Charge transfer with three strictly correlated electrons on 7 sites of a simple cubic lattice

A finite lattice model has three electrons, at most two per site. The sites are A (1,1,0), B (1,1,1), C (1,2,1), D (1,0,2), E (0,1,2), F (1,1,2), G (1,2,2). The softened Coulomb pair energy 120/√(r² + 2) is rounded to w = 69, 60, 54, 49, 45 at squared distances r² = 1, 2, 3, 4, 5. A pair on one site has w = 85. For 0 ≤ x ≤ 0.6 the mean occupations are ρ = A x, B 0.2 + x, C 0.1 + x, D 0.95 − x, E 0.6 − x, F 0.7 − x, G 0.45. A plan is a mixture of configurations (lists of occupied sites) with these means, and V(x) is the least mean repulsion of any plan.

The pair energies are
   A  B  C  D  E  F  G
A 85 69 60 45 45 49 45
B    85 69 60 60 69 60
C       85 45 54 60 69
D          85 60 69 49
E             85 69 60
F                85 69
G                   85

Lower bounds. For a potential u on the sites, let c be the least of repulsion minus summed u over the 77 configurations. Averaging over a plan gives V(x) ≥ c + Σ u_i ρ_i(x), a line of slope u_A + u_B + u_C − u_D − u_E − u_F. Each u below is optimal at the stated x, and a configuration that attains c is in brackets.
1. At x = 0, u = (0, 35, 11, 35, 35, 53, 24) has c = 163 − 88 = 75 (ADF) and Σuρ = 110.25 − 77x, so V ≥ 185.25 − 77x.
2. At x = 0.6, u = (24, 48, 48, 0, 9, 19, 24) has c = 198 − 120 = 78 (ABC) and Σuρ = 43.9 + 92x, so V ≥ 121.9 + 92x.
3. Lines 1 and 2 cross at x ≈ 0.37, where u = (0, 30, 20, 6, 15, 30, 15) has c = 139 − 21 = 118 (ADG) and Σuρ = 50.45 − x, so V ≥ 168.45 − x.
4. Lines 1 and 3 cross at x ≈ 0.22, where u = (0, 35, 20, 26, 35, 50, 30) has c = 163 − 85 = 78 (AEF) and Σuρ = 103.2 − 56x, so V ≥ 181.2 − 56x.
5. Lines 2 and 3 cross at x ≈ 0.50, where u = (6, 35, 30, 0, 9, 24, 24) has c = 174 − 65 = 109 (ABG) and Σuρ = 43 + 38x, so V ≥ 152 + 38x.
6. Lines 1 and 4 cross at x ≈ 0.19, where u = (0, 35, 14, 32, 35, 50, 24) has c = 163 − 85 = 78 (AEF) and Σuρ = 105.6 − 68x, so V ≥ 183.6 − 68x.
7. Lines 3 and 4 cross at x ≈ 0.23, where u = (0, 30, 20, 21, 30, 45, 30) has c = 139 − 51 = 88 (ADG) and Σuρ = 90.95 − 46x, so V ≥ 178.95 − 46x.
8. Lines 3 and 5 cross at x ≈ 0.42, where u = (5, 35, 16, 0, 9, 24, 11) has c = 187 − 64 = 123 (ABF) and Σuρ = 35.75 + 23x, so V ≥ 158.75 + 23x.
9. Lines 2 and 5 cross at x ≈ 0.56, where u = (11, 35, 35, 0, 9, 19, 24) has c = 174 − 70 = 104 (ABG) and Σuρ = 40 + 53x, so V ≥ 144 + 53x.
10. Lines 3 and 8 cross at x ≈ 0.40, where u = (3, 33, 14, 0, 9, 24, 9) has c = 187 − 60 = 127 (ABF) and Σuρ = 34.25 + 17x, so V ≥ 161.25 + 17x.

Upper bounds. At both ends, and wherever the highest line changes, a plan attains it:
x = 0: 0.4 DEF + 0.15 BDG + 0.15 DEG + 0.15 DFG + 0.1 CDF + 0.05 BEF costs 0.4·198 + 0.15·169 + 0.15·169 + 0.15·187 + 0.1·174 + 0.05·198 = 185.25.
Lines 1 and 6, x = 1.65/9 = 11/60: 0.3 BDG + 17/60 CDF + 11/60 AEF + 0.15 DEG + 0.05 BEF + 1/30 BDE costs 0.3·169 + (17/60)·174 + (11/60)·163 + 0.15·169 + 0.05·198 + (1/30)·180 = 2567/15.
Lines 6 and 4, x = 2.4/12 = 0.2: 0.35 BDG + 0.25 CDF + 0.2 AEF + 0.1 DEG + 0.05 BEF + 0.05 CDE costs 0.35·169 + 0.25·174 + 0.2·163 + 0.1·169 + 0.05·198 + 0.05·159 = 170.
Lines 4 and 7, x = 2.25/10 = 0.225: 0.425 BDG + 0.225 AEF + 0.2 CDF + 0.075 CDE + 0.05 CEF + 0.025 DEG costs 0.425·169 + 0.225·163 + 0.2·174 + 0.075·159 + 0.05·183 + 0.025·169 = 168.6.
Lines 7 and 3, x = 10.5/45 = 7/30: 13/30 BDG + 13/60 AEF + 11/60 CDF + 1/12 CDE + 1/15 CEF + 1/60 ADG costs (13/30)·169 + (13/60)·163 + (11/60)·174 + (1/12)·159 + (1/15)·183 + (1/60)·139 = 10093/60.
Lines 3 and 10, x = 7.2/18 = 0.4: 0.35 ADG + 0.25 BCF + 0.15 BCE + 0.1 BCD + 0.1 BDG + 0.05 AEF costs 0.35·139 + 0.25·198 + 0.15·183 + 0.1·174 + 0.1·169 + 0.05·163 = 168.05.
Lines 10 and 8, x = 2.5/6 = 5/12: 23/60 ADG + 0.25 BCF + 11/60 BCE + 1/12 BCD + 1/15 BDG + 1/30 ABF costs (23/60)·139 + 0.25·198 + (11/60)·183 + (1/12)·174 + (1/15)·169 + (1/30)·187 = 505/3.
Lines 8 and 5, x = 6.75/15 = 0.45: 0.35 ADG + 0.25 BCF + 0.15 BCD + 0.15 BCE + 0.1 ABG costs 0.35·139 + 0.25·198 + 0.15·174 + 0.15·183 + 0.1·174 = 169.1.
Lines 5 and 9, x = 8/15: 0.35 ABG + 19/60 BCD + 1/6 ACF + 1/12 CDG + 1/15 BCE + 1/60 ADG costs 0.35·174 + (19/60)·174 + (1/6)·169 + (1/12)·163 + (1/15)·183 + (1/60)·139 = 2584/15.
Lines 9 and 2, x = 22.1/39 = 17/30: 23/60 BCD + 1/3 ABG + 2/15 ACF + 1/15 ACG + 0.05 BCG + 1/30 ACE costs (23/60)·174 + (1/3)·174 + (2/15)·169 + (1/15)·174 + 0.05·198 + (1/30)·159 = 5221/30.
x = 0.6: 0.35 BCD + 0.3 ABG + 0.1 ABC + 0.1 ACF + 0.1 ACG + 0.05 BCG costs 0.35·174 + 0.3·174 + 0.1·198 + 0.1·169 + 0.1·174 + 0.05·198 = 177.1.
Mixing neighbouring plans attains it in between, so V is exact throughout. Its greatest sag below its end-to-end chord is 13.86, and relative to that the largest gap was 84% with 2 lines, 22% with 3 or 4, 3.1% with 5 to 7, 2.6% with 8 and 0.54% with 9.

At a kink two potentials are optimal, so their difference stops a combination of counts n from fluctuating:
x | slope | in every optimal plan
11/60 | −77 → −68 | n(C) − n(DF) = −1
0.2 | −68 → −56 | n(CG) − n(D) = 0
0.225 | −56 → −46 | n(ACG) = 1
7/30 | −46 → −1 | n(ABC) = 1
0.4 | −1 → 17 | n(AB) = 1
5/12 | 17 → 23 | n(DEF) = 1
0.45 | 23 → 38 | 14n(C) + 13n(G) + n(A) = 14, and also n(AC) = 1
8/15 | 38 → 53 | n(AC) − n(F) = 1
17/30 | 53 → 92 | n(ABC) = 2
For any bias b between −46 and −1, V(x) − bx is least at x = 7/30.